Do the charges −1, −1 and 3/2 bind at masses 1, 1 and 4?

In the 3D continuum (ħ = 1), three particles with masses 1, 1 and 4 and charges −1, −1 and 3/2 have
H = p₁²/2 + p₂²/2 + p₃²/8 + 1/r₁₂ − 3/(2r₁₃) − 3/(2r₂₃).
E is the bottom of the spectrum at zero total momentum, with no exchange symmetry imposed.

Final and intermediate bounds are rounded outwards (lower ones down, upper ones up), with their coefficients rounded in the safe direction, the masses around a fixed centre up and the limit on ε down. Percentages come from the printed numbers.

1. The threshold. The atom 13 has reduced mass 0.8 and energy −0.9, so binding means E < −0.9. Far away, particle 2 feels −1/(2r), which guarantees some binding but not how much.

2. One exponential. Any state's mean energy bounds E from above. Put r₁₂ = x + y, r₁₃ = x + z, r₂₃ = y + z, with volume r₁₂r₁₃r₂₃ dx dy dz. For the weight exp(−αx − βy − γz), let Π = αβγ. In units of 1/Π³, the overlap (the integral of 1) is 2(α + β + γ)(αβ + αγ + βγ) − 4Π, and the integral of 1/r₁₂ is 2α²β² + (α + β + γ)Π. By parts, ψ = e^(−F) has ⟨p²⟩ = ⟨∇²F⟩/2. Between two exponentials with exponents a, b and a′, b′ at a particle, its p² gives (a + b)(a′ + b′) − (ab′ + a′b)(1 − cos θ), with θ the angle there, and the integral of 1 − cos θ₁ is 4α²(β + γ). Take ψ = exp(r₁₂/2 − 4r₁₃ − 4r₂₃).
ψ² has (α, β, γ) = (7, 7, 16), Π = 784 and overlap 2·30·273 − 4·784 = 13244. 1/r₁₂ gives 2·49² + 23520 = 28322, 1/r₁₃ gives 2·112² + 23520 = 48608 and 1/r₂₃ gives 2·112² + 23520 = 48608.
Then p₁² gives −(1/2)·28322 + 4·48608 = 180271, p₂² gives −(1/2)·28322 + 4·48608 = 180271 and p₃² gives 4·48608 + 4·48608 = 388864. The kinetic energy is (1/2)·180271 + (1/2)·180271 + (1/8)·388864 = 228879 and the net attraction is −28322 + (3/2)·48608 + (3/2)·48608 = 117502.
Multiplying the exponents by λ gives ⟨H⟩ ≤ 17.2818λ² − 8.87209λ. At λ ≈ 0.2567, E ≤ −8.87209²/(4·17.2818) ≤ −1.1386. That is 26.5% below −0.9.

3. Two exponentials. Take ψ = φ + χ, with φ = exp(r₁₂ − 13r₁₃ − 7r₂₃) and χ = exp(r₁₂ − 7r₁₃ − 13r₂₃).
φ² has (α, β, γ) = (24, 12, 40), Π = 11520 and overlap 2·76·1728 − 4·11520 = 216576. 1/r₁₂ gives 2·288² + 875520 = 1041408, 1/r₁₃ gives 2·960² + 875520 = 2718720 and 1/r₂₃ gives 2·480² + 875520 = 1336320.
Then p₁² gives −1041408 + 13·2718720 = 34301952, p₂² gives −1041408 + 7·1336320 = 8312832 and p₃² gives 13·2718720 + 7·1336320 = 44697600. The kinetic energy is (1/2)·34301952 + (1/2)·8312832 + (1/8)·44697600 = 26894592 and the net attraction is −1041408 + (3/2)·2718720 + (3/2)·1336320 = 5041152.
φχ has (α, β, γ) = (18, 18, 40), Π = 12960 and overlap 2·76·1764 − 4·12960 = 216288. 1/r₁₂ gives 2·324² + 984960 = 1194912, 1/r₁₃ gives 2·720² + 984960 = 2021760 and 1/r₂₃ gives 2·720² + 984960 = 2021760. The three 1 − cos θ give 75168, 75168 and 230400.
Then p₁² gives 72·216288 + 20·75168 = 17076096, p₂² gives 72·216288 + 20·75168 = 17076096 and p₃² gives 400·216288 − 218·230400 = 36288000. The kinetic energy is (1/2)·17076096 + (1/2)·17076096 + (1/8)·36288000 = 21612096 and the net attraction is −1194912 + (3/2)·2021760 + (3/2)·2021760 = 4870368.
χ² mirrors φ², so φχ counts with the relative weight (8/9)³ = 512/729. The sums are about 368482 for the norm, 42073500 for the kinetic energy and 8461770 for the attraction.
Multiplying the exponents by λ gives ⟨H⟩ ≤ 114.181λ² − 22.9638λ. At λ ≈ 0.1006, E ≤ −22.9638²/(4·114.181) ≤ −1.1546.

Result: E ≤ −1.1546. The system is bound by at least 1.1546 − 0.9 = 0.2546, or about 28.3% of the atom's binding energy. A large basis gives −1.1636 (uncertified), so the proof finds about 97% of the binding.
Step 3's state has ⟨1/r₁₂⟩ ≤ 0.514, ⟨1/r₁₃⟩ ≈ 0.941 and ⟨1/r₂₃⟩ ≈ 0.941. So it stays below −0.9 while the coefficient of 1/r₁₂ is under 1 + 0.2546/0.514 ≥ 1.49. Its symmetry also makes ⟨H⟩ the same for the inverse masses 1 ± ε, whose threshold is −(9/8)/(5/4 − ε). Since 5/4 − (9/8)/1.1546 > 0.27, those bind for all ε ≤ 0.27.

Second case. Three particles with masses 1, 1 and 4 and charges −1, −0.95 and 3/2 have
H = p₁²/2 + p₂²/2 + p₃²/8 + 0.95/r₁₂ − 3/(2r₁₃) − 1.425/r₂₃.

1. The threshold. The atom 13 has reduced mass 0.8 and energy −0.9 and the atom 23 has reduced mass 0.8 and energy −0.81225, so binding means E < −0.9. Far away, particle 2 feels −0.475/r, which guarantees some binding but not how much.

2. One exponential. Take ψ = exp(r₁₂/2 − 4r₁₃ − 7r₂₃/2).
ψ² has (α, β, γ) = (7, 6, 15), Π = 630 and overlap 2·28·237 − 4·630 = 10752. 1/r₁₂ gives 2·42² + 17640 = 21168, 1/r₁₃ gives 2·105² + 17640 = 39690 and 1/r₂₃ gives 2·90² + 17640 = 33840.
Then p₁² gives −(1/2)·21168 + 4·39690 = 148176, p₂² gives −(1/2)·21168 + (7/2)·33840 = 107856 and p₃² gives 4·39690 + (7/2)·33840 = 277200. The kinetic energy is (1/2)·148176 + (1/2)·107856 + (1/8)·277200 = 162666 and the net attraction is −0.95·21168 + (3/2)·39690 + 1.425·33840 = 87647.4.
Multiplying the exponents by λ gives ⟨H⟩ ≤ 15.1290λ² − 8.15172λ. At λ ≈ 0.2694, E ≤ −8.15172²/(4·15.1290) ≤ −1.0980. That is 22.0% below −0.9.

3. Two exponentials. Take ψ = φ + 0.8χ, with φ = exp(r₁₂ − 6r₁₃ − 9r₂₃) and χ = exp(−9r₁₃ − 4r₂₃).
φ² has (α, β, γ) = (10, 16, 30), Π = 4800 and overlap 2·56·940 − 4·4800 = 86080. 1/r₁₂ gives 2·160² + 268800 = 320000, 1/r₁₃ gives 2·300² + 268800 = 448800 and 1/r₂₃ gives 2·480² + 268800 = 729600.
Then p₁² gives −320000 + 6·448800 = 2372800, p₂² gives −320000 + 9·729600 = 6246400 and p₃² gives 6·448800 + 9·729600 = 9259200. The kinetic energy is (1/2)·2372800 + (1/2)·6246400 + (1/8)·9259200 = 5467000 and the net attraction is −0.95·320000 + (3/2)·448800 + 1.425·729600 = 1408880.
φχ has (α, β, γ) = (14, 12, 28), Π = 4704 and overlap 2·54·896 − 4·4704 = 77952. 1/r₁₂ gives 2·168² + 254016 = 310464, 1/r₁₃ gives 2·392² + 254016 = 561344 and 1/r₂₃ gives 2·336² + 254016 = 479808. The three 1 − cos θ give 31360, 24192 and 81536.
Then p₁² gives 45·77952 + 9·31360 = 3790080, p₂² gives 32·77952 + 4·24192 = 2591232 and p₃² gives 195·77952 − 105·81536 = 6639360. The kinetic energy is (1/2)·3790080 + (1/2)·2591232 + (1/8)·6639360 = 4020576 and the net attraction is −0.95·310464 + (3/2)·561344 + 1.425·479808 = 1230801.6.
χ² has (α, β, γ) = (18, 8, 26), Π = 3744 and overlap 2·52·820 − 4·3744 = 70304. 1/r₁₂ gives 2·144² + 194688 = 236160, 1/r₁₃ gives 2·468² + 194688 = 632736 and 1/r₂₃ gives 2·208² + 194688 = 281216.
Then p₁² gives 9·632736 = 5694624, p₂² gives 4·281216 = 1124864 and p₃² gives 9·632736 + 4·281216 = 6819488. The kinetic energy is (1/2)·5694624 + (1/2)·1124864 + (1/8)·6819488 = 4262180 and the net attraction is −0.95·236160 + (3/2)·632736 + 1.425·281216 = 1125484.8.
Relative to φ², the other two have the weights 1.6·(50/49)³ ≈ 1.699972 and 0.64·(50/39)³ ≈ 1.348640. The sums are about 313411 for the norm, 18050000 for the kinetic energy and 5019080 for the attraction.
Multiplying the exponents by λ gives ⟨H⟩ ≤ 57.5922λ² − 16.0143λ. At λ ≈ 0.1390, E ≤ −16.0143²/(4·57.5922) ≤ −1.1132.

4. Bazley's lower bound. Since p₃² = (p₁ + p₂)² = p₁²/20 − p₂²/19 + (20/19)(0.95p₁ + p₂)², the kinetic energy is at least that of masses 0.988 and 1.02 around a fixed centre. Without 0.95/r₁₂ the ground state is exp(−1.482r₁₃ − 1.4535r₂₃), at −1.1115 − 1.03561875 = −2.14711875, and the next level is 0.7767140625 higher. The bare ground state has ⟨r₁₂⟩ = 3/2.964 + 3/2.907 − (3·1.482² + 7·1.482·1.4535 + 3·1.4535²)/(2·2.9355³) ≤ 1.491, so by Cauchy–Schwarz 0.95/r₁₂ is at least 0.95/1.491 times its projector. That lifts this one state and leaves the next level where it is.
E ≥ −2.14711875 + min(0.95/1.491, 0.7767140625) ≥ −1.5100.

Result: −1.5100 ≤ E ≤ −1.1132. The system is bound by at least 1.1132 − 0.9 = 0.2132, or about 23.7% of the atom's binding energy. A large basis gives −1.1212 (uncertified), so the proof finds about 96% of the binding.
Step 3's state has ⟨1/r₁₂⟩ ≤ 0.518, ⟨1/r₁₃⟩ ≈ 1.00 and ⟨1/r₂₃⟩ ≈ 0.854. So it stays below −0.9 while the coefficient of 1/r₁₂ is under 0.95 + 0.2132/0.518 ≥ 1.36.